N-representability conditions along a potential curve: starting from one N=N bond and one N–H σ bond of cis-diazene with its N2–N3–H4 angle at 95°

We compare three geometries.
A. cis-diazene (H₂N₂, SMILES [H]/N=N\[H], with its heavy atoms numbered from the left), with its N2–N3–H4 angle set to 95°. Bond lengths in Å: N2–N3 1.20; N3–H4 1.04.
B. cis-diazene, with its N2–N3–H4 angle set to 135°. Bond lengths in Å: N2–N3 1.20; N3–H4 1.05.
C. cis-diazene, with its N2–N3–H4 angle set to 180°. Bond lengths in Å: N2–N3 1.20; N3–H4 1.04.

We keep 6 electrons in 6 atom-centred combinations of RHF/cc-pVDZ orbitals, and freeze the other 10. They are 1 = sp(N2→N3), 2 = sp(N3→N2), 3 = sp(N3→H4), 4 = s(H4), 5 = p(N2), 6 = p(N3).

H = Σ h_pq E_pq + ½ Σ (pq|rs)(E_pq E_rs − δ_qr E_ps), where E_pq = a_p†a_q + b_p†b_q, and a and b annihilate up and down electrons. Our bounds are for this finite model, defined by these rounded integrals, with h_pq = h_qp, (pq|rs) = (qp|rs) = (rs|pq) and all others zero. Repulsion integrals under 10 were replaced by their mean field. All energies are in millihartree. H leaves out the nuclear repulsion and the frozen electrons' energy, which change with the geometry, so only the gaps can be compared between geometries. Each integral is given at A/B/C.
h11 = −3293/−3186/−3084, h22 = −3619/−3603/−3584, h33 = −3452/−3470/−3447, h44 = −2401/−2251/−2138, h55 = −2730/−2679/−2618, h66 = −3173/−3168/−3189, h12 = −774/−777/−764, h13 = −97/−40/−28, h14 = −62/−92/−140, h23 = −227/−130/−97, h24 = −117/−76/−64, h34 = −401/−405/−423, h56 = −133/−123/−113
(11|11) = 994/991/991, (11|22) = 630/634/639, (11|33) = 466/445/407, (11|44) = 328/277/254, (11|55) = 736/737/739, (11|66) = 469/467/466, (22|22) = 988/1001/1017, (22|33) = 770/752/689, (22|44) = 410/384/364, (22|55) = 467/471/476, (22|66) = 735/739/741, (33|33) = 934/964/951, (33|44) = 518/523/525, (33|55) = 371/357/329, (33|66) = 711/716/715, (44|44) = 785/763/774, (44|55) = 289/243/222, (44|66) = 403/399/398, (55|55) = 724/727/728, (55|66) = 385/384/383, (66|66) = 726/726/723
(12|12) = 21/20/18, (13|13) = 0/0/18, (15|15) = 84/82/81, (23|23) = 75/64/25, (24|24) = 0/0/15, (26|26) = 80/86/93, (34|34) = 19/17/14, (36|36) = 64/75/99
(11|12) = 37/28/17, (11|13) = −20/−42/−68, (11|14) = −17/−12/−10, (11|23) = 28/0/0, (11|24) = 10/27/44, (11|34) = 0/−11/0, (22|12) = 33/31/24, (22|23) = 27/0/−24, (22|24) = 14/46/78, (22|34) = −22/−27/−21, (33|12) = 0/0/−17, (33|13) = 17/37/69, (33|23) = 40/0/−59, (33|24) = 11/14/15, (33|56) = −17/−21/−28, (44|13) = 10/19/35, (44|23) = 37/0/−32, (44|24) = 0/−26/−43, (44|34) = 38/31/14, (44|56) = 0/0/−10, (55|13) = −15/−29/−46, (55|23) = 21/0/0, (55|24) = 0/18/28, (55|56) = −13/−13/−13, (66|13) = 0/17/26, (66|23) = 13/0/0, (66|24) = 11/25/36, (66|34) = −12/−12/0, (66|56) = −13/−13/−14
(13|23) = 0/0/−10, (15|26) = 25/25/26, (23|34) = 11/0/0, (26|36) = 30/38/54, (35|36) = 0/0/−13

We want one set of conditions that bounds the energy E of the lowest singlet well at all three geometries. Which are needed where? The variational 2-RDM (two-electron reduced density matrix) lower bound, or bootstrap, is a semidefinite program. Its unknowns are the one- and two-body moments (expectation values), and it minimizes ⟨H⟩ under conditions that the true state meets. The moments that it finds, the minimizer, need not be those of any state. They can be taken real, and averaged over spin rotations and the changes of orbitals' signs that leave H unchanged. We start with the sum rules ⟨N⟩ = 6, ⟨E_pq N⟩ = 6⟨E_pq⟩ and ⟨S²⟩ = 0, and with ⟨O†O⟩ ≥ 0 for every O that removes two electrons (the P condition), adds two (Q) or moves one (G). At each step we try further conditions, going on to larger ones, up to a limit, if none gains much. We shortlist them by their results, and from that list keep the cheapest that lowers the largest gap at least half as much as the best.

For orbital 1, say, α1 = a1†a1, β1 = b1†b1, α1′ = 1 − α1, n1 = E11, q1 = n1 − 1, S1 is its spin, and s1 projects on single occupation. Numbers are computed in floating point unless they are called proved. Proved bounds are rounded outwards. Unproved energies and gains can be off by 1 in their last digit, as we round them so that they add up. Working uses the printed numbers, an expectation value given without working uses the unrounded moments, and a 0 may be a small number rounded.

The upper bounds come from trial states. Their main configurations are given as the number of electrons in each orbital, with their weights rounded down.
At A, the lowest singlet eigenvector is at −13346.908, with 111111 22.3%, 112011 11.5%, 021111 8.8%, 201111 8.5%, 202011 5.0%, 111102 5.0%.
At B, the lowest singlet eigenvector is at −13264.845, with 111111 21.9%, 112011 12.6%, 021111 8.9%, 201111 8.1%, 202011 5.2%, 111102 4.6%.
At C, the lowest singlet eigenvector is at −13227.078, with 111111 20.1%, 112011 15.3%, 021111 9.1%, 201111 6.8%, 022011 6.1%, 202011 5.8%.

Step 1. P, Q and G leave gaps of 5.738, 6.280 and 9.409.

We look at A. We show a few of the moments, rounded, in units of 10⁻⁴. We mostly pick ones that differ a lot from the trial state's, or that a test below depends on.
moment | meaning | trial state | minimizer
S3·S4 | spin correlation of sp(N3→H4) and s(H4) | −4302 | −4377
S3·S5 | spin correlation of sp(N3→H4) and p(N2) | −211 | −299
S3·S6 | spin correlation of sp(N3→H4) and p(N3) | 197 | 291
S4·S5 | spin correlation of s(H4) and p(N2) | 197 | 287
S4·S6 | spin correlation of s(H4) and p(N3) | −211 | −300
E32 | an electron from sp(N3→N2) to sp(N3→H4) | 12 | −1
E32² | a pair from sp(N3→N2) to sp(N3→H4) | −59 | −131
Against the trial state, the minimizer changes the terms of H that move no electrons by −10.82. Among the others, it saves most on moving a pair from sp(N3→N2) to sp(N3→H4) (−0.54), then an electron from sp(N3→N2) to sp(N3→H4) (−0.45), then two electrons from sp(N3→N2) and sp(N3→H4) to p(N3) (−0.38).

To find the numbered tests, we scan thousands of simple inequalities at the minimizer, and pick a few that it breaks, favouring short ones with a large estimated gain.

Erdahl's T2 condition is ⟨O†O + OO†⟩ ≥ 0 for any sum O of products of a creator followed by two annihilators. The three-body terms cancel.
(1) This tests the spins and occupations of sp(N3→H4), s(H4) and p(N2) with the T2 operators u = b3†a3a4 and v = b5†a4a5, writing (u,v) for ⟨u†v + vu†⟩.
(u,u) = ⟨α3β3′α4 + α3′β3α4′⟩ = ⟨½ s3 + ⅔ S3·S4⟩ = ½(5841) + ⅔(−4377) = 2.5
(v,v) = ⟨α4α5β5′ + α4′α5′β5⟩ = ⟨½ s5 + ⅔ S4·S5⟩ = ½(6946) + ⅔(287) ≈ 3664
(u,v) = ⟨a3†b5†b3a5⟩ = ⟨−⅔ S3·S5⟩ = −⅔(−299) ≈ 199
For O = 20u − v, (O,O) = 400(2.5) + 3664 − 40(199) = −3296, which is impossible. The trial state gives 3334.

We look at B.
moment | meaning | trial state | minimizer
S3·S4 | spin correlation of sp(N3→H4) and s(H4) | −4184 | −4254
S3·S5 | spin correlation of sp(N3→H4) and p(N2) | −225 | −316
S3·S6 | spin correlation of sp(N3→H4) and p(N3) | 208 | 306
E32 | an electron from sp(N3→N2) to sp(N3→H4) | 215 | 218
E62E63 | electrons from sp(N3→N2) to p(N3) and from sp(N3→H4) to p(N3) | −42 | −112
Against the trial state, the minimizer changes the terms of H that move no electrons by −10.63. Among the others, it saves most on moving an electron from sp(N3→N2) to sp(N3→H4) (−1.28), then two electrons from sp(N3→N2) and sp(N3→H4) to p(N3) (−0.53).

(2) An odd number of electrons in sp(N3→H4), s(H4) and p(N2) leaves a net spin. With Y = q3 + q4 − q5 and T = S3 + S4 + S5, Y + 2Tz is odd, so its square is at least 1, and averaging over rotations gives 3Y² + 4T² ≥ 3.
⟨Y²⟩ = ⟨3 − s3 − s4 − s5 + 2 q3q4 − 2 q3q5 − 2 q4q5⟩ = 30000 − 5677 − 5699 − 7000 + 2(−4303) − 2(220) − 2(−210) = 2998
⟨T²⟩ = ⟨¾ s3 + ¾ s4 + ¾ s5 + 2 S3·S4 + 2 S3·S5 + 2 S4·S5⟩ = ¾(5677) + ¾(5699) + ¾(7000) + 2(−4254) + 2(−316) + 2(290) = 5222
⟨3Y² + 4T² − 3⟩ = 3(2998) + 4(5222) − 30000 = −118, which is impossible. The trial state gives 125.

We look at C.
moment | meaning | trial state | minimizer
S1·S3 | spin correlation of sp(N2→N3) and sp(N3→H4) | 18 | 118
S2·S4 | spin correlation of sp(N3→N2) and s(H4) | 8 | 97
S3·S5 | spin correlation of sp(N3→H4) and p(N2) | −247 | −364
E32 | an electron from sp(N3→N2) to sp(N3→H4) | 251 | 270
E53E63 | electrons from sp(N3→H4) to p(N2) and from sp(N3→H4) to p(N3) | 110 | 354
Against the trial state, the minimizer changes the terms of H that move no electrons by −13.79. Among the others, it saves most on moving an electron from sp(N3→N2) to sp(N3→H4) (−2.58), then an electron from sp(N3→N2) to s(H4) (−0.92), then two electrons from sp(N3→N2) and sp(N3→H4) to p(N3) (−0.90).

(3) This tests the amplitude for moving two electrons from sp(N3→H4) to p(N2) and p(N3) with the T2 operators u = b5†a3a4, v = b3†a4a6 and w = b4†a4a5.
(u,u) = ⟨α3α4β5′ + α3′α4′β5⟩ = ⟨¼ + ¼ q3q4 − ¼ q3q5 − ¼ q4q5 + ⅓ S3·S4 + ⅓ S3·S5 + ⅓ S4·S5⟩ = −4, which is already impossible
(v,v) = ⟨β3′α4α6 + β3α4′α6′⟩ = ⟨¼ − ¼ q3q4 − ¼ q3q6 + ¼ q4q6 + ⅓ S3·S4 + ⅓ S3·S6 + ⅓ S4·S6⟩ = 2438
(w,w) = ⟨α4β4′α5 + α4′β4α5′⟩ = ⟨½ s4 + ⅔ S4·S5⟩ = 2876
(u,v) = ⟨a6†b5†b3a3⟩ = ⟨½ E53E63⟩ = 177
(u,w) = ⟨a5†b5†b4a3⟩ = ⟨½ E53E54⟩ = −112
(v,w) = ⟨−a6†b4†b3a5⟩ = ⟨−⅓ E43E65 − ⅙ E63E45⟩ = −2276
For O = 18u − 2v − w, (O,O) = 324(−4) + 4(2438) + 2876 − 72(177) − 36(−112) + 4(−2276) = −6484, which is impossible. The trial state gives 4060.

T2′ extends T2 by letting each of its two squares add its own single annihilators, on any of the same orbitals, to O. Braces limit O to some orbitals. Three sets in braces give the orbitals for each of O's three factors. Doublet or quartet limits O to that spin. We can ask that a few orbitals have a positive reduced density matrix, with only the electron numbers and spins that the other orbitals can complete. Its higher moments are new unknowns, shared with any other condition on those orbitals.
A condition's cost is its number of Lagrange multipliers: one for an equation or inequality, and r(r + 1)/2 for each spin block with r rows, which makes 2034 for P, Q and G. Its gain is the rise in the bound when we add it and solve again.
To search for good orbitals for a type of condition, we estimate the gains of many choices at one geometry, solve with up to three of the most promising, and list the best at that geometry. Other candidates may just take the orbitals of a numbered test. In all we solve with 18 conditions, and list 10.
condition | cost | gain at A | gain at B | gain at C | largest gap
(1) with any coefficients | 3 | 0.222 | 0.351 | 0.210 | 9.199
(3) with any coefficients | 6 | 0.048 | 0.264 | 0.551 | 8.858
T2 on {1,2} | 39 | 0.000 | 0.000 | 0.000 | 9.409
(2) for every choice of orbitals | 60 | 0.034 | 0.173 | 0.050 | 9.359
density matrix of {3,4,5} | 105 | 0.611 | 1.137 | 1.443 | 7.966
(1) for every choice of orbitals | 120 | 0.219 | 0.346 | 0.152 | 9.257
doublet T2 on {5,6}†{3,4}{1,3,4} | 136 | 0.570 | 0.894 | 0.903 | 8.506
T2 on {3,4,5}†{4}{3,5,6} | 216 | 0.393 | 0.729 | 0.841 | 8.568
T2 on {3,4}†{5,6}{2,3,4} | 378 | 0.871 | 1.311 | 1.725 | 7.684
T2′ on {2,3,4,5}†{3}{4,6} | 387 | 0.380 | 0.548 | 0.856 | 8.553
We keep the density matrix of {3,4,5}, and the gaps become 5.127, 5.143 and 7.966.

Step 2. The largest gap is at C.
moment | meaning | trial state | minimizer
S1·S3 | spin correlation of sp(N2→N3) and sp(N3→H4) | 18 | 129
S2·S4 | spin correlation of sp(N3→N2) and s(H4) | 8 | 114
S3·S5 | spin correlation of sp(N3→H4) and p(N2) | −247 | −321
E32 | an electron from sp(N3→N2) to sp(N3→H4) | 251 | 279
E41E32 | electrons from sp(N2→N3) to s(H4) and from sp(N3→N2) to sp(N3→H4) | 75 | 176

(4) This tests the amplitude for moving two electrons from sp(N2→N3) and sp(N3→H4) to p(N2) and p(N3) with the T2 operators u = b5†a3a4, v = b5†a1a2 and w = b1†a4a6.
(u,u) = ⟨α3α4β5′ + α3′α4′β5⟩ = ⟨¼ + ¼ q3q4 − ¼ q3q5 − ¼ q4q5 + ⅓ S3·S4 + ⅓ S3·S5 + ⅓ S4·S5⟩ = 5
(v,v) = ⟨α1α2β5′ + α1′α2′β5⟩ = ⟨¼ + ¼ q1q2 − ¼ q1q5 − ¼ q2q5 + ⅓ S1·S2 + ⅓ S1·S5 + ⅓ S2·S5⟩ = 19
(w,w) = ⟨β1′α4α6 + β1α4′α6′⟩ = ⟨¼ − ¼ q1q4 − ¼ q1q6 + ¼ q4q6 + ⅓ S1·S4 + ⅓ S1·S6 + ⅓ S4·S6⟩ = 2148
(u,v) = ⟨a3†a4†a2a1⟩ = ⟨⅙ E31E42 − ⅙ E41E32⟩ = −12
(u,w) = ⟨a6†b5†b1a3⟩ = ⟨⅓ E51E63 + ⅙ E61E53⟩ = 119
(v,w) = 0
For O = 20u + 9v − w, (O,O) = 400(5) + 81(19) + 2148 + 360(−12) − 40(119) − 18(0) = −3393, which is impossible. The trial state gives 4633.

T1 is like T2, but for products of three annihilators.
We solve with 25 conditions, and list 9.
condition | cost | gain at A | gain at B | gain at C | largest gap
(4) with any coefficients | 6 | 0.171 | 0.001 | 0.132 | 7.834
T1 on {2,3,4} | 37 | 0.083 | 0.104 | 0.099 | 7.867
quartet T2 on {1,2,3} | 45 | 0.001 | 0.000 | 0.000 | 7.966
T2′ on {3,5,6}†{3}{4} | 111 | 0.025 | 0.030 | 0.029 | 7.937
quartet T2 on {1,2,3,4} | 300 | 0.480 | 0.565 | 0.969 | 6.997
T2 on {1,2,4} | 423 | 0.138 | 0.059 | 0.139 | 7.827
T2 on {5,6}†{1,2,3,4}{1,2,3,4} | 606 | 0.668 | 0.848 | 1.182 | 6.784
T2′ on {1,2,4} | 606 | 0.199 | 0.126 | 0.224 | 7.742
T1 on {1,2,3,4,6} | 875 | 1.687 | 1.331 | 2.788 | 5.178
We keep T1 on {1,2,3,4,6}, and the gaps become 3.440, 3.812 and 5.178.

Step 3. The largest gap is at C.
moment | meaning | trial state | minimizer
S1·S3 | spin correlation of sp(N2→N3) and sp(N3→H4) | 18 | 61
S2·S3 | spin correlation of sp(N3→N2) and sp(N3→H4) | −23 | −70
S2·S4 | spin correlation of sp(N3→N2) and s(H4) | 8 | 46
E32 | an electron from sp(N3→N2) to sp(N3→H4) | 251 | 265
E63² | a pair from sp(N3→H4) to p(N3) | −106 | −174

We solve with 24 conditions, and list 10.
condition | cost | gain at A | gain at B | gain at C | largest gap
quartet T2 on {1,2,3,4} | 300 | 0.000 | 0.036 | 0.194 | 4.984
T2 on {3,4,6} | 423 | 0.056 | 0.033 | 0.002 | 5.176
density matrix of {1,2,3,4} | 860 | 0.384 | 0.739 | 1.527 | 3.651
T1 on {2,3,4,5,6} | 875 | 0.686 | 0.845 | 0.871 | 4.307
T1 on {1,2,3,5,6} | 875 | 0.634 | 0.966 | 1.228 | 3.950
doublet T2 on {3,4,5,6}†{3,6}{3,4,5,6} | 1176 | 0.540 | 0.389 | 0.091 | 5.087
doublet T2 on {3,4,5,6}†{3,4}{2,3,4,6} | 1176 | 0.421 | 0.345 | 0.258 | 4.920
T2 on {1,2,5,6} | 2380 | 0.451 | 0.481 | 0.420 | 4.758
all of T1 | 2695 | 1.983 | 2.516 | 3.569 | 1.609
T2 on {5,6}†{1,2,3,5,6}{1,2,4,5,6} | 2811 | 0.435 | 0.497 | 0.847 | 4.331
We keep all of T1, and the gaps become 1.457, 1.296 and 1.609.

Step 4. The largest gap is at C.
moment | meaning | trial state | minimizer
S1·S3 | spin correlation of sp(N2→N3) and sp(N3→H4) | 18 | 38
S2·S3 | spin correlation of sp(N3→N2) and sp(N3→H4) | −23 | −45
S2·S4 | spin correlation of sp(N3→N2) and s(H4) | 8 | 27
E31 | an electron from sp(N2→N3) to sp(N3→H4) | 357 | 356
E32 | an electron from sp(N3→N2) to sp(N3→H4) | 251 | 265

We solve with 9 conditions, and list 6.
condition | cost | gain at A | gain at B | gain at C | largest gap
density matrices of {1,3,5,6} and {2,3,5,6} | 1720 | 0.504 | 0.384 | 0.294 | 1.315
T2 on {1,2,3,4} | 2380 | 0.000 | 0.000 | 0.000 | 1.609
T2′ on {1,4,5,6}†{2,4,6}{2,4,5,6} | 2785 | 0.168 | 0.069 | 0.007 | 1.602
T2′ on {2,4,5}†{2,4,5}{1,3,4,5} | 2863 | 0.026 | 0.002 | 0.035 | 1.574
T2′ on {3,4,5,6}†{1,4,6}{2,3,5,6} | 6450 | 0.003 | 0.000 | 0.031 | 1.578
T2 on {1,2,4,5,6}†{4,5,6}{2,3,4,5,6} | 6600 | 0.191 | 0.102 | 0.044 | 1.565
We keep the density matrices of {1,3,5,6} and {2,3,5,6}, and the gaps become 0.953, 0.912 and 1.315.

Step 5. The largest gap is at C.
moment | meaning | trial state | minimizer
S1·S3 | spin correlation of sp(N2→N3) and sp(N3→H4) | 18 | 31
S2·S3 | spin correlation of sp(N3→N2) and sp(N3→H4) | −23 | −37
S2·S4 | spin correlation of sp(N3→N2) and s(H4) | 8 | 21
E31 | an electron from sp(N2→N3) to sp(N3→H4) | 357 | 360
E32 | an electron from sp(N3→N2) to sp(N3→H4) | 251 | 264

We solve with 7 conditions, and list 5.
condition | cost | gain at A | gain at B | gain at C | largest gap
T2 on {1,2,3,4}†{2,3,4}{1,2,3,4} | 2130 | 0.000 | 0.000 | 0.007 | 1.308
T2 on {1,2,3,4} | 2380 | 0.002 | 0.002 | 0.014 | 1.301
quartet T2 | 4095 | 0.135 | 0.151 | 0.211 | 1.104
doublet T2 on {1,2,3,4,5}†{2,3,4,5}{1,2,3,4,5} | 7260 | 0.005 | 0.008 | 0.035 | 1.280
doublet T2 on {1,2,3,4,5}†{1,2,3,4}{1,2,3,4,5} | 7260 | 0.015 | 0.006 | 0.039 | 1.276
We keep quartet T2, and the gaps become 0.818, 0.761 and 1.104.

The non-parallelity error, the largest gap less the smallest, has gone from 3.671 to 0.343. For comparison, P, Q and G would leave 1.457, 1.296 and 1.609 with all of T1 at a cost of 2695, or 0.184, 0.150 and 0.175 with all of T2′ at a cost of 30201.

For the conditions that we kept, the Lagrange multipliers write H as a constant plus terms with nonnegative expectation values (a sum-of-squares certificate, too long to print). Rounding them and the trial states, checking in exact arithmetic and rounding the result outwards proves −13347.726 ≤ E(A) ≤ −13346.908, −13265.607 ≤ E(B) ≤ −13264.845 and −13228.182 ≤ E(C) ≤ −13227.077.
Evaluating the certificate in the trial state shows where the remaining gap at C is, rounded so as to add up: 0.046 in P, 0.068 in Q, 0.402 in G, 0.038 in the density matrix of {3,4,5}, 0.366 in all of T1, 0.051 in the density matrices of {1,3,5,6} and {2,3,5,6} and 0.133 in quartet T2. The other condition has under 0.001.